Bounds on the spin states of a linear trimer of face-sharing t₂g ions with 15 electrons

The cluster has nine orbitals and 15 electrons, with model parameters in eV:
- ions A and C: orbitals a, e and e′ at ε = 0, with a raised by 1; U = 2.5, J = 0.5
- ion B: orbitals a, e and e′ at ε = −2, with a raised by 1; U = 2.5, J = 0.5
Each atom has Σ εᵢnᵢ + U Σ nᵢ↑nᵢ↓, plus Kanamori's (U − 5J/2)nᵢnⱼ − 2J Sᵢ·Sⱼ + J(c†ᵢ↑c†ᵢ↓cⱼ↓cⱼ↑ + h.c.) for each pair of its orbitals. The hopping −t Σσ (c†ᵢσ cⱼσ + h.c.) has t = 0.4 for A(a)–B(a) and B(a)–C(a); t = −0.1 for A(e)–B(e), A(e′)–B(e′), B(e)–C(e) and B(e′)–C(e′).

E(S) is this finite model's lowest energy with total spin S, measured from 38 eV, the rounded minimum without hopping. Which spin is lowest, and how much of the Hilbert space does a proof need?

Bounds are rounded outwards (lower ones down, upper ones up, after a tiny safety margin that can shift even round values). Unless stated otherwise, differences and percentages come from the printed numbers, and those marked ≤ are rounded up.

Write n(s) for an atom with n electrons and spin s. The atomic multiplets used below are
- A and C: 4(1) at 9.5; 4(0) at 9.814 and 12.686; 5(1/2) at 16 and 17; 6(0) at 24.5
- B: 3(1/2) at 0.5; 4(1) at 1.5; 4(0) at 1.814 and 4.686; 5(1/2) at 6 and 7; 6(0) at 12.5

Sort the states of spin S into classes by the multiplet on each atom, merging classes that differ by a symmetry of the bond pattern. If a state's parts have lengths xₖ, then ⟨H⟩ ≥ Σ fₖxₖ² − 2Σ τₖₗxₖxₗ, where fₖ is class k's atomic energy and τₖₗ, for l < k, is the norm of the hopping between two classes. So this comparison matrix's lowest eigenvalue bounds E(S) from below. H also conserves the parity of the electron count in each of {A(a), B(a), C(a)}, {A(e), B(e), C(e)} and {A(e′), B(e′), C(e′)}, so each parity sector can have its own matrix, and E(S) is at least the least of their bounds. Numerically a lowest state lies in (odd, even, even) for S = 1/2 and (even, odd, even) for S = 3/2. There the matrix has 22 classes for S = 1/2 and nine classes for S = 3/2, of which the table lists the main ones.

class | A B C | f | τ to earlier rows, S = 1/2 | τ to earlier rows, S = 3/2 | x² at the bound, S = 1/2 | true weight
1 | 5(1/2) 5(1/2) 5(1/2) | 0 | – | no such state | 0.614 | 0.614
2 | 5(1/2) 6(0) 4(1) | 0 | no such state | – | – | –
3 | 5(1/2) 6(0) 4(0) | 0.314 | 0.670 to 1 | no such state | 0.362 | 0.362
4 | 5(1/2) 5(1/2) 5(1/2) | 16 + 7 + 16 − 38 = 1 | no such state | 0.141 to 2 | – | –
5 | 5(1/2) 5(1/2) 5(1/2) | 17 + 6 + 16 − 38 = 1 | no such state | 0.400 to 2 | – | –
6 | 5(1/2) 5(1/2) 5(1/2) | 2 | 0.0360 to 3 | no such state | 0.0002 | 0.00005
7 | 6(0) 5(1/2) 4(1) | 2 | no such state | 0.400 to 2 | – | –
8 | 6(0) 5(1/2) 4(0) | 2.314 | 0.400 to 3 | no such state | 0.009 | 0.010
9 | 5(1/2) 6(0) 4(0) | 3.186 | 0.176 to 1, 0.137 to 6 | no such state | 0.001 | 0.001
10 | 6(0) 4(1) 5(1/2) | 4 | no such state | 0.566 to 4, 0.100 to 5, 0.100 to 7 | – | –
11 | 6(0) 4(0) 5(1/2) | 4.314 | 0.670 to 1, 0.0360 to 6, 0.374 to 8 | no such state | 0.013 | 0.013
12 | 6(0) 5(1/2) 4(0) | 5.186 | 0.400 to 9, 0.0985 to 11 | no such state | 0.00002 | 0.00002
13 | 6(0) 4(0) 5(1/2) | 7.186 | 0.176 to 1, 0.137 to 6, 0.0985 to 8, 0.0259 to 12 | no such state | 0.0004 | 0.0004
14 | 6(0) 3(1/2) 6(0) | 11.5 | 0.144 to 11, 0.547 to 13 | no such state | <10⁻⁵ | <10⁻⁵
the rest | … | … | … | … | 0.00002 | <0.0001

With their entries unrounded, the whole matrices' lowest eigenvalues are at least −0.6245 and −0.2227. Next, keep all states below a cut in f. Alone they give an upper bound. Keeping their coupling to the rest, whose own block is replaced by floors from its comparison matrix, gives a lower bound. For S = 1/2 the cuts keep 8, 84, 194 and 234 of 240 states. The last row is a verified diagonalization, and the others took 0.4 s in all.

method | E(1/2) | E(3/2)
classes by charge alone | ≥ −0.795 | ≥ −0.652
classes by multiplet | ≥ −0.625 | ≥ −0.223
classes by multiplet and parity | ≥ −0.625 | ≥ −0.223
cut at 1 eV | [−0.625, −0.531] | [−0.223, 0.001]
cut at 3 eV | [−0.625, −0.553] | [−0.223, −0.219]
cut at 6 eV | [−0.625, −0.621] | [−0.223, −0.222]
cut at 10 eV | [−0.625, −0.624] | [−0.223, −0.222]
all states | [−0.6241, −0.6240] | [−0.2227, −0.2226]

For S = 1/2 the multiplet bound in the sector shown misses the last row's upper end by 0.0005 eV, or 0.080% of |E(1/2)|, which measures the gain from hopping. Making the true state's couplings between classes all negative accounts for 82% of the unrounded slack; that part is interference around loops of classes. The ground state is a doublet, and the quartet is 401.3 to 401.5 meV higher. Given its upper bound, the rows down to classes by multiplet already exclude the other spin shown.

With every hopping scaled, the bound by multiplet and parity and a numerical eigenvector give these brackets.

factor | E(1/2) | E(3/2) | width/|E(1/2)|
0.25 | [−0.07950, −0.07948] | [−0.01606, −0.01605] | ≤0.03%
0.5 | [−0.23866, −0.23860] | [−0.06205, −0.06204] | 0.025%
1.5 | [−1.0545, −1.0531] | [−0.44130, −0.44129] | 0.13%
2 | [−1.5139, −1.5106] | [−0.69308, −0.69307] | 0.22%